The quadrupole moment Θ_xx of bromobenzene from energy bounds alone

Bromobenzene, C₆H₅Br, is the planar ring C(Br)–CH–CH–CH–CH–CH, numbered 1 to 6 in that order, with Br7 on C1. The ring atoms lie on a circle in the yz plane, with z pointing from its centre to C1 and numbers increasing from +z towards +y, and outside bonds are radial. Its bonds, and their symmetric copies, are C1–C2 = 1.40, C2–C3 = 1.40, C3–C4 = 1.40, C1–Br7 = 1.91 and C–H = 1.09 Å. Ĥ is the Coulomb Hamiltonian of 8 π electrons (68 more are frozen) in 7 orbitals: π₁² π₂² π₃² π₄² of Hartree–Fock (RHF) in cc-pVDZ, and the 3 virtual π combinations closest to the STO-3G space. Its rounded integrals define a finite-basis problem, not the continuum one. Energies are in mEh, with totals counted from E(RHF) = −2802.522 Eh. The Fock levels are π₁ −528 (24% on C1), π₂ −436 (67% on Br7), π₃ −350, π₄ −333 (26% on C4), π₅ 217, π₆ 224 and π₇ 445. Percentages are uncertified weights of orbitals on atoms and, below, of vectors in excitations i → a of the RHF determinant (only the largest are listed).

ψ is the lowest of 260 ¹A₁ states (in C₂v), and A is the quadrupole moment Θ_xx, ½Σq(3x² − r²) over all charges q, about the centre of nuclear charge (in ea₀²). Operators are projected on these states. Enclose ⟨A⟩ in ψ from the concavity of the lowest energy of Ĥ + λA, using a sharp floor under the second level and these trial states, found anew at each λ in fixed orbitals: Ritz vectors in the Hartree–Fock determinant's Krylov spaces. Bounds are rounded outwards. Widths are taken from the printed bounds; other table entries, intermediate steps and diagnostics use unrounded values.

As exceptions, the worked example's bounds on ⟨A⟩, its δ, each λ* and ratios quoted in the text come from the printed numbers. The Ritz bound U is rounded up, and Temple's L down.

Shell by shell, RHF gives −48.741 (nuclei and frozen electrons) + 2×3.695 (π₁) + 2×5.442 (π₂) + 2×5.838 (π₃) + 2×5.756 (π₄) ≈ −7.28. A's spectrum lies between A₋ = −33.1 and A₊ = 27.1. With ψ as a trial state, the lowest ¹A₁ level of Ĥ + λ(A + 7.3) obeys E₀(λ) ≤ E₀(0) + λ(⟨A⟩ + 7.3). So ⟨A⟩ is enclosed by a Ritz bound U ≥ E₀(0) and Temple's L = E − σ²/(β − E) ≤ E₀(±λ), where E and σ are a trial state's mean energy and spread. β is the second level (at λ = 0, 21% π₁ → π₅) rounded down, and is proved by an untimed Cholesky factorization after lifting the lowest state. λ is in mEh per ea₀².

Krylov 4 (4 functions) has U = −66.83. At λ = 5, L = −67.494 − 21.510²/(300 + 67.494) ≈ −68.76, so ⟨A⟩ ≥ −7.3 + (−68.76 + 66.83)/5 ≈ −7.7. At λ = −5, L = −70.178 − 21.592²/(287 + 70.178) ≈ −71.49, so ⟨A⟩ ≤ −7.3 + (−66.83 + 71.49)/5 ≈ −6.3.
λ | E | σ | β | L | ⟨A⟩
−20 | −104.87 | 32.0 | 192 | −108.32 | ≤ −5.2
−10 | −77.56 | 23.5 | 261 | −79.21 | ≤ −6.0
−5 | −70.18 | 21.6 | 287 | −71.49 | ≤ −6.3
−2 | −67.69 | 21.0 | 299 | −68.90 | ≤ −6.2
−1 | −67.18 | 20.9 | 303 | −68.37 | ≤ −5.7
0 | −66.84 | 20.9 | 306 | −68.01 | –
1 | −66.65 | 20.9 | 307 | −67.83 | ≥ −8.3
2 | −66.62 | 21.0 | 306 | −67.81 | ≥ −7.8
5 | −67.49 | 21.5 | 300 | −68.76 | ≥ −7.7
10 | −72.14 | 23.4 | 285 | −73.68 | ≥ −8.0
20 | −93.34 | 33.8 | 237 | −96.80 | ≥ −8.8

Summed over excited states, the uncertified curvature −E₀″(0) is χ = 2×4.83²/418 (62% π₃ → π₆) + 2×3.20²/480 (73% π₂ → π₅) + … ≈ 0.162. If the uncertainty δ = U − L(0) = 1.18 and χ stayed constant, ±λ would give a width of 2δ/λ + χλ, which is least, 1.2, at λ* = √(2.36/0.162) ≈ 3.8. Of the actual 1.4, rounding aside, about 62% comes from curvature, 29% from the errors of L and the rest from the error of U.

For each trial space, trying round λ in a range set by λ*, the excitation gap and A's spread, and with the width in units of 0.249, the distance from RHF's −7.280 to the uncertified true −7.031:
trial | dimension | ms each | δ | λ* | best λ tried | lower | upper | width
RHF | 1 | <0.1 | 170 | 46 | ±20 | −23 | 12 | 140
Krylov 2 | 2 | 0.1 | 24 | 17 | ±10 | −10.8 | −3.0 | 31
Krylov 4 | 4 | 0.2 | 1.2 | 3.8 | ±5 | −7.7 | −6.3 | 5.6
Krylov 6 | 6 | 0.3 | 0.012 | 0.38 | ±0.5 | −7.10 | −6.96 | 0.56
Krylov 8 | 8 | 0.4 | 0.00077 | 0.097 | ±0.1 | −7.047 | −7.015 | 0.13

From Krylov 4 to Krylov 8, δ shrinks 1600-fold and the width 44-fold. The RHF value, −7.2796, is first excluded by Krylov 6, and Krylov 8 proves that correlation in this space raises ⟨A⟩ by 0.232 to 0.265 ea₀². ⟨A⟩ is negative, as Krylov 2 is the first to prove. Of the uncertified shift, 0.249, changes of occupation (chiefly π₃ −0.078, π₄ −0.066, π₅ +0.080, π₆ +0.079 and π₇ +0.033) supply 0.285. The other −0.036 is off-diagonal, A_pq times the density matrix, with its largest terms from π₂–π₄ (2×1.84×(−0.0272) ≈ −0.10), π₁–π₄ (2×4.25×0.00915 ≈ 0.078) and π₁–π₂ (2×2.71×(−0.00850) ≈ −0.046).